Sturmian bounds for H₆⁵⁺ as a piece of the face-centred cubic lattice

Nuclei 1–6, each of charge 1, are fixed at (0,0,0), (0,0,2), (0,1,1), (1,0,1), (1,2,1) and (2,1,1), in units of 2.5/√2. An electron in ℝ³, at distances r₁, …, r₆ from them, has H = −½Δ − 1/r₁ − … − 1/r₆ in atomic units. We enclose its ground energy E.

Bounds are rounded outwards (lower ones down, upper ones up), and the ratios Mv/v up for E's lower bound and down for its upper one. Gaps and percentages of −E come from the printed bounds.

The point group C₂v makes the sites within {1,2}, {3,4} and {5,6} equivalent. The table gives the distances Rᵢⱼ, the potential of the other charges Zⱼ, and ⟨H⟩ (rounded up) in each nucleus's own 1s orbital. Distances, overlaps and matrices are shown rounded, but used unrounded.
site | to 1 | to 2 | to 3 | to 4 | to 5 | to 6 | Σ Zⱼ/Rᵢⱼ | 1s energy
1 | 0 | 3.54 | 2.5 | 2.5 | 4.33 | 4.33 | 1.54 | −2.02
3 | 2.5 | 2.5 | 0 | 2.5 | 2.5 | 3.54 | 1.88 | −2.34
5 | 4.33 | 4.33 | 2.5 | 3.54 | 0 | 2.5 | 1.54 | −2.02
Site 3 gives E ≤ −2.34, and merging all 6 units of charge gives E ≥ −18.

In the inner product of −½Δ + k²/2, k/rᵢ = Σₙ Pᵢₙ/n, where Pᵢₙ projects on the n² Sturmians of shell n about site i (hydrogen orbitals, all with exponent k). So H ≥ −k²/2 exactly when K = Σ ZᵢPᵢₙ/n is at most k (Birman–Schwinger). Past shell N, replacing 1/n by 1/(N+1) raises K and gives a lower bound on E, while replacing it by 0 gives an upper bound. As Σₙ Pᵢₙ = 1, either leaves a finite matrix.

For N = 1, K ≤ 3 + ½Σ ZᵢPᵢ₁, and that sum's nonzero eigenvalues are those of Mᵢⱼ = S(Rᵢⱼ)Zⱼ, with the overlap S(R) = (1+kR)e^(−kR). For a positive v, the top one lies between the least and greatest (Mv)ᵢ/vᵢ (Collatz–Wielandt). At k = 3.55, S(2.5) = 0.0014 and the rest are under 0.0005. With v = 1 the greatest ratio is 1.006. So K ≤ 3 + 1.006/2 ≤ 3.55, and E ≥ −6.30125.
For the upper bound, K ≥ Σ ZᵢPᵢ₁. At k = 1.4, S(2.5) = 0.136, S(3.54) = 0.042 and S(4.33) = 0.016. Here are M, with its columns summed over equivalent sites, and a v:
M | 1,2 | 3,4 | 5,6 | v | Mv/v
1 | 1.042 | 0.272 | 0.033 | 2 | 1.482
3 | 0.272 | 1.136 | 0.178 | 3 | 1.435
5 | 0.033 | 0.178 | 1.136 | 2 | 1.435
So K reaches 1.435 ≥ 1.4, and E ≤ −0.98.

More shells, with k tuned, give these bounds in interval arithmetic. Only functions invariant under C₂v are needed, as the ground state is positive.
N | functions | tail 6/(N+1) | lower | upper | gap/(−E) | time
1 | 3 | 3 | −6.14 | −1.01 | 199% | 20 ms
2 | 12 | 2 | −3.62 | −1.51 | 82% | 20 ms
3 | 30 | 3/2 | −2.83 | −2.00 | 32% | 10 ms
4 | 60 | 6/5 | −2.66 | −2.36 | 12% | 20 ms
6 | 168 | 6/7 | −2.600 | −2.557 | 1.7% | 40 ms
8 | 360 | 2/3 | −2.590 | −2.571 | 0.74% | 0.1 s
12 | 1092 | 6/13 | −2.5849 | −2.5794 | 0.21% | 1.1 s
14 | 1680 | 2/5 | −2.5842 | −2.5806 | 0.14% | 2.7 s
From N = 8 to 14 the gap falls like N^−3.0. The upper bound passes site 3's −2.34 by N = 4. An uncertified Ritz calculation in 294 Gaussians gives −2.5828.

A cut only misprices the weight beyond it. Here, uncertified, are the N = 14 trial state's weights ⟨Pᵢₙ⟩ in percent, the Gaussians' ⟨1/rᵢ⟩ = −∂E/∂Zᵢ, and the same derivative of the N = 2 lower bound.
site | n=1 | 2 | 3 | 4 | 5 | 6 | n>6 | ⟨1/rᵢ⟩ | at N=2
1 | 4.8 | 13.0 | 29.1 | 33.6 | 14.1 | 1.4 | 4.0 | 0.448 | 1.08
3 | 25.1 | 29.3 | 26.1 | 13.7 | 2.9 | 1.0 | 1.9 | 0.721 | 1.36
5 | 2.8 | 7.8 | 19.9 | 31.2 | 24.6 | 8.4 | 5.3 | 0.381 | 0.979
So ⟨−½Δ⟩ ≈ −2.583 + 2×0.448 + 2×0.721 + 2×0.381 ≈ 0.52. Cutting only some sites from 8 shells to 2 drops the lower bound from −2.590 to −2.916 for {5,6} (13% of −E), −2.821 for {1,2} (9.0%) and −2.674 for {3,4} (3.3%).

Taking one nucleus away, with the others fixed, releases its repulsion less the rise in E:
removed | N | new E | repulsion lost | net energy released
1 | 10 | [−2.1944, −2.1857] | [1.5447, 1.5448] | [1.146, 1.159]
3 | 10 | [−2.058, −2.046] | [1.8828, 1.8829] | [1.344, 1.361]
5 | 10 | [−2.2458, −2.2378] | [1.5447, 1.5448] | [1.198, 1.210]
Losing nucleus 3 provably releases most among these.